A donor in an oblate valley and a parabolic well

The masses along x, y and z are 1, 1 and 0.5. In effective atomic units H = ½p_x² + ½p_y² + p_z² + 9z² − 1/r. Enclose E, the lowest level with L_z = m = 0 and even parity under z → −z, in the 3D continuum.

Bounds are rounded outwards (lower ones down, upper ones up). Gaps and percentages come from the printed numbers.

Without the attraction the spectrum starts at E₀ = 3, the zero-point energy of the well.

Lowering every inverse mass to 1 and dropping the harmonic term leaves a Coulomb level with n = 1, so E ≥ −1/(2·1·1²) ≥ −0.5000. From above, the trial function e^(−λr) with nℓ = 1s has ⟨H⟩ = (2/3)λ² − λ + 9/λ², and λ = 2.1 gives E ≤ 2.8809.

To prove E ≥ ε, show that H − ε has no negative eigenvalue. For a share t of the kinetic energy, write H − ε = [t(p² + λ²)/2 − 1/r] + W. The bracket is diagonal in the Sturmians, which are Coulomb functions with the common exponent λ and ⟨1/r⟩ = 1. Its entries are tλn − 1, with n = radial nodes + ℓ + 1, so only the first few are negative. W is a sum of squares ‖Xψ‖². Projecting each Xψ on a few Sturmians can only lower it, and leaves a finite matrix (Bazley–Fox).

Take t = 1, λ = 0.75 and ε = 1.2187, so that W = 0.5|p_z − 3iz|² + 4.5z² + 0.00005 in this sector, where |X|² means X†X. Drop the last term, which is positive. Let c₁ to c₈ be ψ's coefficients on (nℓ) = 1s, 2s, 3s, 3d, 4s, 4d, 5s, 5d. The bracket is nonnegative on all others, and on these it gives
  −0.25c₁² + 0.5c₂² + 1.25c₃² + 1.25c₄² + 2c₅² + 2c₆² + 2.75c₇² + 2.75c₈².
Projected on n ≤ 3, the term in |p_z − 3iz|² adds
  8.779(c₁ − 2.410c₂ + 2.163c₃ + 2.974c₄ − 0.7257c₅ − 1.315c₆ + 0.05094c₇ + 0.08524c₈)²
  + 19.81(c₂ − 2.760c₃ − 1.467c₄ + 2.503c₅ + 3.039c₆ − 0.7329c₇ − 1.226c₈)².
The term in z² adds
  10.67(c₁ − (3√2/2)c₂ + √3 c₃ + √6 c₄ − (1/2)c₅ − c₆)²
  + 26.67(c₂ − √6 c₃ − (4√3/5)c₄ + (3√2/2)c₅ + (9√2/5)c₆ − (√10/5)c₇ − (2√7/5)c₈)².
The sum has the diagonal 19.2, 146, 385, 237, 253, 384, 24.1, 62.5. Eliminating c₈ down to c₁ gives the pivots 62.5, 3.69, 35.3, 3.53, 36.4, 2.09, 1.39, 0.0097. With no negative pivots, E ≥ 1.2187.

Now every square is projected on n ≤ N + 1 and ℓ ≤ max ℓ + 1. The upper bound is Rayleigh–Ritz's on n ≤ N, with its own λ, and both are checked in interval arithmetic.
N | max ℓ | functions | λ | t | lower | upper | gap/binding | seconds, given λ
1 | 0 | 1 | 2.6 | 0.23 | 1.87 | 2.89 | 1.1 | 0.02
2 | 1 | 2 | 2.7 | 0.2 | 1.93 | 2.57 | 0.71 | 0.03
3 | 2 | 4 | 2.9 | 0.16 | 2.051 | 2.25 | 0.22 | 0.03
5 | 4 | 9 | 2.9 | 0.15 | 2.087 | 2.131 | 0.049 | 0.03
7 | 6 | 16 | 4 | 0.095 | 2.0954 | 2.111 | 0.017 | 0.03
10 | 9 | 30 | 4 | 0.094 | 2.0980 | 2.1016 | 0.0040 | 0.03
14 | 13 | 56 | 5 | 0.064 | 2.09879 | 2.09934 | 6.1e-4 | 0.04
20 | 17 | 108 | 6 | 0.046 | 2.099001 | 2.099109 | 1.2e-4 | 0.05
28 | 21 | 198 | 8 | 0.026 | 2.099056 | 2.0990830 | 3.0e-5 | 0.09
40 | 27 | 378 | 10 | 0.017 | 2.0990730 | 2.0990796 | 7.3e-6 | 0.2
55 | 35 | 684 | 15 | 0.0079 | 2.0990774 | 2.0990794 | 2.2e-6 | 0.8
The binding energy obeys 0.9009206 ≤ E₀ − E ≤ 0.9009226, and relative gaps use its lower end. The earlier lower bounds fall short of the best upper one by 288% (heaviest mass) and 97.7% (the worked projection).

At N = 28 and ε = 2.099056, W = 0.487(p_x² + p_y²) + 0.987|p_z − 3iz|² + 0.117z² + 0.029944. Without the term in p_x² + p_y², the bound is −1.4; without |p_z − 3iz|², the bound is 1.79; without z², the bound is 2.080.

Keeping only the lowest angular momenta, at N = 28 and the same λ, with t searched afresh:
max ℓ | its weight in ψ at N = 55 (uncertified) | lower | upper
0 | 0.8955 | 2.045 | 2.47
2 | 0.0881 | 2.089 | 2.191
4 | 0.0133 | 2.0970 | 2.125
6 | 0.0024 | 2.09859 | 2.1069
8 | 5.0e-4 | 2.09894 | 2.1015

The best Ritz function's moments (uncertified), with the first trial's in brackets, are ⟨1/r⟩ ≈ 1.45 (2.10), ⟨x² + y²⟩ ≈ 1.16 (0.454), ⟨z²⟩ ≈ 0.157 (0.227), ⟨p_x² + p_y²⟩ ≈ 1.07 (2.94) and ⟨p_z²⟩ ≈ 1.60 (1.47).

Other levels, bounded the same way:
sector | level | lower | upper | level − E ≥ | ≤
m = 1, even in z | 1 | 2.7919 | 2.7942 | 0.6928 | 0.6952

Varying the coefficient of z²:
coefficient of z² | E₀ | binding at least | at most
1.44 | 1.2 | 0.74863 | 0.74869
5.76 | 2.4 | 0.86216 | 0.86226
9 | 3 | 0.90092 | 0.90093
23.04 | 4.8 | 0.98502 | 0.98504